Proving the ground-state spin of an octahedral d⁷ complex as the hopping varies

The cluster has seven orbitals and 11 electrons, with model parameters in eV:
- ion A: orbitals xz, yz, xy, z² and x²−y² at ε = −20.8, with z² and x²−y² raised by 2; U = 5, J = 0.8
- ligand L: orbitals z² and x²−y² at ε = 0; no interaction
Each atom has Σ εᵢnᵢ + U Σ nᵢ↑nᵢ↓, plus Kanamori's (U − 5J/2)nᵢnⱼ − 2J Sᵢ·Sⱼ + J(c†ᵢ↑c†ᵢ↓cⱼ↓cⱼ↑ + h.c.) for each pair of its orbitals. The hopping −t Σσ (c†ᵢσ cⱼσ + h.c.) has t = 1.36 for A(z²)–L(z²) and A(x²−y²)–L(x²−y²). Ligand orbitals are named after the d orbitals whose symmetry they share.

Let H(λ) be this Hamiltonian with every hopping multiplied by λ. E(S) is the finite model's lowest energy with 11 electrons and total spin S. Which spin is lowest at each point of 0.8 ≤ λ ≤ 1.6?

Lower bounds are rounded down, intervals where the spin is proved are rounded inwards, and those that contain a crossing outwards. Percentages come from the printed intervals.

Values on a grid prove nothing in between, but each E is a minimum of functions linear in λ, and so is concave. It therefore lies above the chord through any two lower bounds, between their points, and below the straight line ⟨H(λ)⟩ of any one trial state, whose slope is that state's hopping energy per unit λ. The lower bounds below come from verified Cholesky factorizations (the numbers of multiplets are 112 for S = 1/2 and 35 for S = 3/2; 0.08 s in all), and the lines from the lowest state at each point, rounded upwards.

λ | E(1/2) ≥ | line above E(1/2) | E(3/2) ≥ | line above E(3/2)
0.8 | −75.9310 | −74.2017 − 2.1615λ | −76.2495 | −75.3936 − 1.0696λ
1.08 | −76.5883 | −73.8742 − 2.5129λ | −76.5893 | −75.133 − 1.3483λ
1.1 | −76.6387 | −73.8514 − 2.5338λ | −76.6164 | −75.1135 − 1.3661λ
1.6 | −78.0153 | −73.3115 − 2.9398λ | −77.3970 | −74.6252 − 1.7323λ

The lines above E(1/2) from λ = 1.1 and 1.6 meet at λ ≈ 1.329803, at a height of −77.2209. The rival chord, under E(3/2), is at −76.9752 there and clears both ends too, so S = 1/2 on that whole interval. Between λ = 0.8 and 1.08, the chord under E(1/2) minus the line −75.3936 − 1.0696λ above E(3/2) goes from 0.31828 to −0.039532, which gives S = 3/2 from 0.8 up to 1.049. Between λ = 1.1 and 1.08, the chord under E(3/2) minus the line −73.8514 − 2.5338λ above E(1/2) goes from 0.02218 to −0.001396, which gives S = 1/2 from 1.1 down to 1.082. The points were chosen one at a time, each near the middle of a long stretch that was still open. Using every interval's chords and the lines from its two ends, they decide this much:

point added | proved | share of the range left open
0.8 and 1.6 | S = 3/2 on (0.8, 1.007); S = 1/2 on (1.19, 1.6) | 23%
1.1 | S = 3/2 on (0.8, 1.0773); S = 1/2 on (1.0831, 1.6) | 0.73%
1.08 | S = 3/2 on (0.8, 1.08073); S = 1/2 on (1.08101, 1.6) | 0.035%

The quartet and the doublet cross somewhere in 1.08073 ≤ λ ≤ 1.08101. At λ = 1.08 their lines' slopes are −1.3483 and −2.5129, so raising λ favours the doublet.